Heat-bath dynamics of the Blume–Emery–Griffiths chain

Each site of an infinite chain has a spin +, 0 or −. There may be no bond +− or −+. A configuration's weight has a factor 2 for each bond ++ or −− and 2 for each spin +. At rate 1 each site is redrawn given all the others. Bound the generator's gap Δ in equilibrium.

All bounds are rounded outwards (lower ones down, upper ones up). The percentage width comes from the printed bounds.

Minus the generator is H = Σhᵢ, with projectors hᵢ = 1 − (conditional average over site i). In each context, with a dot for that site, the odds of +:0:− are
8:1:0 in +·+
4:1:0 in +·0 0·+
2:1:1 in 0·0
0:1:2 in 0·− −·0
0:1:4 in −·−
Elsewhere its value is forced.
The moves connect all fillings of 2 or more sites, so only constants are invariant.

Path coupling gives Δ ≥ κ if a one-site difference between two copies always heals faster, by κ, than it spreads. The same update rule extends to forbidden configurations, so the copies may pass through those. The difference heals at rate 1, and spreads at the total variation by which it shifts a neighbour's law. When the site beyond is +, 0, −, that is:
difference | either side | worst total
+/0 | 4/45, 3/10, 2/3 | 4/3
+/− | 8/9, 4/5, 4/5 | 16/9
0/− | 4/5, 1/2, 2/15 | 8/5
So κ = 1 − 16/9 = −7/9, which fails.

On 2 free sites (in parentheses) between fixed ones, the slowest blocks of H are
+(+0,00,0−)− (and 1 more with this spectrum): [[3,−3,0], [−12,22,−10], [0,−5,5]]/15, characteristic polynomial x(15x² − 30x + 7), eigenvalues 0, (15 − 2√30)/15, (15 + 2√30)/15
0(++,+0,0+,00,0−,−0,−−)0: [[24,−12,−12,0,0,0,0], [−48,78,0,−15,0,−15,0], [−48,0,78,−15,−15,0,0], [0,−30,−30,90,−15,−15,0], [0,0,−30,−15,85,0,−40], [0,−30,0,−15,0,85,−40], [0,0,0,0,−20,−20,40]]/60, eigenvalues 0, 17/60, 1 (×2), 103/60, 2 (×2)
0(+0,00,0−,−0,−−)− (and 1 more with this spectrum): [[30,−15,0,−15,0], [−30,85,−40,−15,0], [0,−20,60,0,−40], [−30,−15,0,93,−48], [0,0,−20,−12,32]]/60, characteristic polynomial x(x − 1)(x − 2)(18x² − 36x + 11), eigenvalues 0, (6 − √14)/6, 1, (6 + √14)/6, 2

The transfer matrix on +, 0, − is [[4,1,0], [2,1,1], [0,1,2]]. From x(x² − 7x + 11) = 0 its top eigenvalue is (7 + √5)/2, with left vector (1, 0.3090, 0.1180) and right (1, 0.6180, 0.2361). Unrounded, these give P(++) = 0.7106, P(+0) = 0.1098, P(0+) = 0.1098, P(00) = 0.0339, P(0−) = 0.0130, P(−0) = 0.0130, P(−−) = 0.0099.

Upper bounds. A test function Σₓe^(ikx)uₓ gives Δ ≤ f/S, its Dirichlet form over its variance, per site. Below, [w] is 1 where the string w occurs and 0 elsewhere. For u = [−] at k = 0, f sums probability × rate × |change|² over one direction of each move that contributes: 0(−→+)0 0.00735 × 1/2 × 1; 0(−→0)0 0.00735 × 1/4 × 1; 0(−→0)− 0.00561 × 1/3 × 1; −(−→0)0 0.00561 × 1/3 × 1; −(−→0)− 0.00429 × 1/5 × 1. S is the Fourier sum of the covariances at all distances, and both come from unrounded values. The best few distinct bounds from each length of string, with k the best multiple of π/2 or π/3 for each u:
u | mean | covariance at distance 0, 1, … | k | S | f | Δ ≤
spin | 0.798 | 0.207, 0.0844, 0.0435 | 0 | 0.5558 | 0.1312 | 0.237
[+] | 0.820 | 0.147, 0.0375, 0.0193 | 0 | 0.3023 | 0.1138 | 0.377
[−] | 0.0229 | 0.0223, 0.00938, 0.00484 | 0 | 0.0611 | 0.0101 | 0.166
[+] − [0] | 0.664 | 0.537, 0.0844, 0.0435 | 0 | 0.8852 | 0.4505 | 0.509
[0−] | 0.0130 | 0.0128, −0.000168, 0.000440 | 0 | 0.01427 | 0.006368 | 0.447
[−−] | 0.00990 | 0.00980, 0.00419, 0.00176 | 0 | 0.02545 | 0.007172 | 0.282
[0−−] | 0.00561 | 0.00558, −0.0000315, −0.0000315 | 0 | 0.00580 | 0.00256 | 0.442
[−−−] | 0.00429 | 0.00427, 0.00184, 0.000786 | 0 | 0.01088 | 0.005028 | 0.463
Optimizing u on 2, 3, 4, 5, 6 sites (4, 10, 24, 58, 140 parameters, 0.2 s) gives Δ ≤ 0.138, 0.115, 0.110, 0.108, 0.107 at k = 0.

Lower bounds. Let εₘ be the least nonzero level of m consecutive terms with the worst fixed boundary. Terms more than 1 apart commute, so their products are ≥ 0, and ‖h‖ ≤ 1. Squaring the block and adding its translates, as Knabe did, then gives Δ ≥ (mεₘ − 1)/(m − 1), which no length below makes positive. More flexibly, a semidefinite program makes Σᵢⱼhᵢhⱼ/(m − |i − j|) − γΣhᵢ/m + Y⊗1 − 1⊗Y ≥ 0 on the block, where Y acts on the excited states of m − 1 terms, within each class of strings that they connect. Over all translates Y cancels and only distant products are missing, so H² ≥ γH and Δ ≥ γ.
m | largest matrix | εₘ ≥ | that boundary | unknowns in Y | γ | seconds
2 | 7 | 0.2697 | +…− | 9 | fails (≈ −0.44) | 0.02
3 | 17 | 0.1665 | 0…0 | 79 | fails (≈ −0.041) | 0.03
4 | 41 | 0.1210 | 0…− | 528 | 0.0327 | 0.2
5 | 99 | 0.0982 | 0…− | 3244 | 0.0566 | 9.9
6 | 239 | 0.0818 | −…− | – | not run | 0.1

What mattered at m = 4. Each version of that inequality is limited by a worst block state (uncertified), whose products at distance 0, 1, … add up to about the best γ, in units of its energy. With Y = 0 it has 14, 36, 36, 14% of its energy on successive terms (averaged over degenerate states), whereas Y forces equal shares.
version | % of its energy in the leading contexts | products by distance | γ
Y = 0 | 0·0: 41, 0·−: 12, −·0: 12, +·0: 10, the rest: 25 | 1.000, −1.202, 0.052, 0.002 | none
no products beyond distance 1 | 0·0: 42, 0·−: 14, −·0: 14, +·0: 10, the rest: 20 | 1.000, −1.179 | none
full | 0·0: 40, 0·−: 13, −·0: 13, −·−: 10, the rest: 24 | 1.0000, −1.0292, 0.0551, 0.0069 | 0.0327

So 0.0566 ≤ Δ ≤ 0.107, a width of 47% of the upper bound.